Gap of the AKLT model on a decorated square lattice

Put a spin 2 on each vertex of degree 4 of the square lattice (the hubs), and 5 spins 1 along each edge. H sums, over neighbouring pairs, the projector on their highest total spin. Its unique ground state Ω has one spin-½ singlet on each bond. Bound the gap Δ on all large tori.

All bounds and ranges are rounded outwards (lower limits down, upper ones up). The percentage width comes from the printed bounds.

A star is a hub with ℓ sites on each leg. Its zero-energy states are labelled by a free spin ½ at the end of each leg. Their Gram matrix is the hub's symmetrizer, with each site multiplying its leg's σᶻ by −1/3 and σˣ, σʸ by −1/3. Normalized to mean 1, it has the eigenvalues
ℓ = 1: 64/81 (×2), 224/243 (×9), 496/405 (×5)
ℓ = 2: 6400/6561 (×2), 0.9917 (×9), 1.025 (×5)

Neighbouring stars share 2ℓ − 5 sites. Let δ be the cosine of the least nonzero angle between their zero-energy spaces, which such Gram matrices determine. The projectors P on the stars' excited states obey {P,P′} ≥ −δ(P + P′), and other pairs commute. So ΣP has a gap of at least 1 − 4δ:
ℓ | shared sites b | (1/3)ᵇ, for comparison | δ ≤ | 1 − 4δ ≥ | seconds, including any work on the star's gap below
3 | 1 | 0.333 | 0.336 | −0.344 | 0.1
4 | 3 | 0.0370 | 0.0373 | 0.85 | 0.4
5 | 5 | 0.00412 | 0.00414 | 0.983 | 0.4

The star with ℓ = 1 can be diagonalized. Its lowest sectors:
Sᶻ | states | zero modes | next level ≥
0 | 71 | 6 | 0.1706
1 | 65 | 4 | 0.1706
2 | 50 | 1 | 0.1706
3 | 31 | 0 | 0.1706
4 | 15 | 0 | 0.7767
Longer legs are glued on one at a time, each sharing one site with the star. Parts with gaps e and e′, whose zero-energy spaces meet at cosine d, have a joint gap of at least [e + e′ − √((e − e′)² + 4ee′d²)]/2. A star's terms add up to at least eP, and no bond lies in more than two stars, so H ≥ (e/2)ΣP.
For ℓ = 4, a leg has e′ ≥ 0.4489. The steps have d ≤ 0.461, 0.434, 0.387, 0.345 and leave e ≥ 0.12, 0.0916, 0.0751, 0.0646. So Δ ≥ 0.0646 × 0.85/2 ≥ 0.0274.
For ℓ = 5, a leg has e′ ≥ 0.4132. The steps have d ≤ 0.452, 0.431, 0.385, 0.34 and leave e ≥ 0.121, 0.092, 0.0753, 0.0649. So Δ ≥ 0.0649 × 0.983/2 ≥ 0.0318.

Upper bound. Act on Ω with Σ(−1)ⁱuᵢOᵢ over the spins 1 of one edge, which by symmetry gives a state orthogonal to it. On that edge and its two hubs, Ω is an unknown mixture within 16 zero-energy states, so the trial energy lies between the extreme eigenvalues of a problem of that size. Where O = Sᶻ and S⁺ share a u, only the better is listed:
O | u | trial energy
S⁺ | 1, 1, 1, 1, 1 | 0.38 to 0.438
S⁺ | 4, 0, 5, 0, 4 | 0.361 to 0.436

So the model is gapped, with 0.0318 ≤ Δ ≤ 0.436, a width of 93% of the upper bound.